A sum of squares for six Majorana fermions with eight couplings

The γᵢ are Hermitian, with γᵢγⱼ + γⱼγᵢ = 2δᵢⱼ, and act on 8 states, of both fermion parities. A string is a Hermitian product such as iγ₁γ₂, and squares to 1. Enclose the lowest eigenvalue E₀ of
  (a) H = −iγ₁γ₃ + iγ₁γ₅ − γ₁γ₂γ₃γ₆ + γ₁γ₂γ₄γ₆ + γ₁γ₃γ₄γ₅ − γ₁γ₃γ₄γ₆ − γ₁γ₃γ₅γ₆ − γ₂γ₃γ₄γ₆
  (b) H = iγ₁γ₃ + iγ₁γ₅ + 2γ₁γ₂γ₃γ₆ + 2γ₁γ₂γ₄γ₆ − 2γ₁γ₃γ₄γ₅ + 2γ₁γ₃γ₄γ₆ + γ₁γ₃γ₅γ₆ + γ₂γ₃γ₄γ₆

Bounds are rounded outwards (lower ones down, upper ones up). Unless stated otherwise, percentages come from the rounded numbers as printed.

(a) Giving each term its own lowest eigenvalue, E₀ ≥ −8. The aim is to write the energy as a constant plus squares A†A, whose means cannot be negative. Take
  A₁ = 2γ₁γ₃γ₄γ₅ − 2γ₃γ₅ + 2γ₄γ₅ − 2iγ₂γ₆ − 2iγ₂γ₃γ₅γ₆ − γ₂γ₃γ₄γ₅ − 6γ₁γ₂γ₅γ₆
    A₁†A₁ = 57 − 24iγ₁γ₃ + 8iγ₁γ₂γ₃γ₄γ₅γ₆ + 24γ₁γ₂γ₄γ₆ − 24γ₂γ₃γ₄γ₆ + 8iγ₂γ₆ − 24γ₁γ₂γ₃γ₆ + 24iγ₁γ₅ − 4iγ₄γ₆ − 12γ₁γ₃γ₄γ₆
  A₂ = 6γ₁γ₃γ₄γ₆ − 3γ₁γ₃γ₅γ₆ + 6γ₁γ₃ − 10γ₄γ₅ + iγ₅γ₆ + 2iγ₂γ₄γ₅γ₆
    A₂†A₂ = 186 + 20iγ₄γ₆ − 120γ₁γ₃γ₅γ₆ + 120γ₁γ₃γ₄γ₅ − 60γ₁γ₃γ₄γ₆ + 6iγ₁γ₃ + 24iγ₁γ₂γ₃γ₄γ₅γ₆ − 40iγ₂γ₆
Let W = 5A₁†A₁ + A₂†A₂, and compare it with the energy term by term:
operator | coefficient in W | in 120H
iγ₁γ₃ | 5·(−24) + 6 = −114 | −120
iγ₁γ₅ | 5·24 = 120 | 120
γ₁γ₂γ₃γ₆ | 5·(−24) = −120 | −120
γ₁γ₂γ₄γ₆ | 5·24 = 120 | 120
γ₁γ₃γ₄γ₅ | 120 | 120
γ₁γ₃γ₄γ₆ | 5·(−12) − 60 = −120 | −120
γ₁γ₃γ₅γ₆ | −120 | −120
γ₂γ₃γ₄γ₆ | 5·(−24) = −120 | −120
iγ₁γ₂γ₃γ₄γ₅γ₆ | 5·8 + 24 = 64 | 0
iγ₂γ₆ | 5·8 − 40 = 0 | 0
iγ₄γ₆ | 5·(−4) + 20 = 0 | 0
1 | 5·57 + 186 = 471 | 0
So 120H = W − 471 − 6iγ₁γ₃ − 64iγ₁γ₂γ₃γ₄γ₅γ₆. As ⟨W⟩ ≥ 0 and no string's mean exceeds 1 in size, E₀ ≥ (−471 − 6 − 64)/120 = −541/120 ≥ −4.5084.

For an upper bound, start from the state with iγ₁γ₃ = iγ₄γ₅ = iγ₂γ₆ = 1. With c = cos θ and s = sin θ, U = exp(iθG/2) has U†PU = cP + i·sPG if P anticommutes with G. Apply U in turn for
  G = iγ₁γ₄, c₁ = 21/29, s₁ = 20/29
  G = iγ₄γ₆, c₂ = 15/17, s₂ = 8/17
  G = γ₂γ₃γ₄γ₆, c₃ = 15/17, s₃ = 8/17
  G = iγ₅γ₆, c₄ = 24/25, s₄ = −7/25
Only products of the fixed strings have nonzero means in the starting state, so ⟨iγ₁γ₃⟩ = c₁c₃ = 315/493, ⟨iγ₁γ₅⟩ = −s₁c₄ + c₁s₂s₃s₄ = −148128/209525, ⟨γ₁γ₂γ₃γ₆⟩ = c₁c₂c₃c₄ = 4536/8381, ⟨γ₁γ₂γ₄γ₆⟩ = −c₁s₃c₄ − s₁s₂s₄ = −2912/12325, ⟨γ₁γ₃γ₄γ₅⟩ = −c₂c₄ = −72/85, ⟨γ₁γ₃γ₄γ₆⟩ = −c₂s₄ = 21/85, ⟨γ₁γ₃γ₅γ₆⟩ = s₂ = 8/17, ⟨γ₂γ₃γ₄γ₆⟩ = s₁c₄ − c₁s₂s₃s₄ = 148128/209525. This gives ⟨H⟩ = −315/493 − 148128/209525 − 4536/8381 − 2912/12325 − 72/85 − 21/85 − 8/17 − 148128/209525 ≤ −4.3950.

Hence −4.5084 ≤ E₀ ≤ −4.3950, a gap of 2.6% of the trial energy's depth below the spectrum's mean (at 0). Numerically (uncertified) E₀ ≈ −4.4471, so the lower bound has 54% of the slack. Of the unrounded lower bound's slack in the ground state, in shares rounded to add up, the squares in turn hold 36%, 35%, and the leftover terms 29%.

(b) Term by term, E₀ ≥ −12. Take
  A₁ = γ₁γ₃γ₄γ₅ − 2γ₃γ₅ − 2γ₄γ₅ + iγ₂γ₆ − iγ₂γ₃γ₅γ₆ − γ₂γ₃γ₄γ₅ + 4γ₁γ₂γ₅γ₆
    A₁†A₁ = 28 + 8iγ₁γ₃ − 2iγ₁γ₂γ₃γ₄γ₅γ₆ + 16γ₁γ₂γ₄γ₆ + 8γ₂γ₃γ₄γ₆ + 4iγ₂γ₆ + 16γ₁γ₂γ₃γ₆ + 8iγ₁γ₅ − 2iγ₄γ₆ + 8γ₁γ₃γ₄γ₆
  A₂ = 4γ₁ − iγ₃ + 4γ₁γ₄γ₅ + 10γ₃γ₄γ₆ + 8γ₁γ₅γ₆
    A₂†A₂ = 197 − 8iγ₁γ₃ + 80γ₁γ₃γ₄γ₆ − 160γ₁γ₃γ₄γ₅ + 20iγ₄γ₆ + 80γ₁γ₃γ₅γ₆
Let W = 10A₁†A₁ + A₂†A₂:
operator | in W | in 80H
iγ₁γ₃ | 10·8 − 8 = 72 | 80
iγ₁γ₅ | 10·8 = 80 | 80
γ₁γ₂γ₃γ₆ | 10·16 = 160 | 160
γ₁γ₂γ₄γ₆ | 10·16 = 160 | 160
γ₁γ₃γ₄γ₅ | −160 | −160
γ₁γ₃γ₄γ₆ | 10·8 + 80 = 160 | 160
γ₁γ₃γ₅γ₆ | 80 | 80
γ₂γ₃γ₄γ₆ | 10·8 = 80 | 80
iγ₁γ₂γ₃γ₄γ₅γ₆ | 10·(−2) = −20 | 0
iγ₂γ₆ | 10·4 = 40 | 0
iγ₄γ₆ | 10·(−2) + 20 = 0 | 0
1 | 10·28 + 197 = 477 | 0
So 80H = W − 477 + 8iγ₁γ₃ + 20iγ₁γ₂γ₃γ₄γ₅γ₆ − 40iγ₂γ₆. Thus E₀ ≥ (−477 − 8 − 20 − 40)/80 = −109/16 = −6.8125.

For an upper bound, start from the state with iγ₃γ₄ = iγ₂γ₆ = 1, iγ₁γ₅ = −1. Apply U in turn for
  G = iγ₃γ₅, c₁ = 3/5, s₁ = −4/5
  G = iγ₁γ₃, c₂ = 21/29, s₂ = 20/29
  G = iγ₅γ₆, c₃ = 12/13, s₃ = −5/13
  G = iγ₄γ₆, c₄ = 24/25, s₄ = 7/25
Then ⟨iγ₁γ₃⟩ = s₁ = −4/5, ⟨iγ₁γ₅⟩ = ⟨γ₂γ₃γ₄γ₆⟩ = −c₁c₂c₃ = −756/1885, ⟨γ₁γ₂γ₃γ₆⟩ = s₁c₃c₄ = −1152/1625, ⟨γ₁γ₂γ₄γ₆⟩ = −c₁s₂c₃ = −144/377, ⟨γ₁γ₃γ₄γ₅⟩ = c₃c₄ = 288/325, ⟨γ₁γ₃γ₄γ₆⟩ = s₃ = −5/13, ⟨γ₁γ₃γ₅γ₆⟩ = −c₃s₄ = −84/325. This gives ⟨H⟩ = −4/5 − 756/1885 + 2·(−1152/1625) + 2·(−144/377) − 2·(288/325) + 2·(−5/13) − 84/325 − 756/1885 ≤ −6.5838.

Hence −6.8125 ≤ E₀ ≤ −6.5838, a gap of 3.5% of the trial energy's depth below the spectrum's mean (at 0). Numerically E₀ ≈ −6.6410, so the lower bound has 75% of the slack. The squares hold 20%, 31%, and the leftover terms 49%.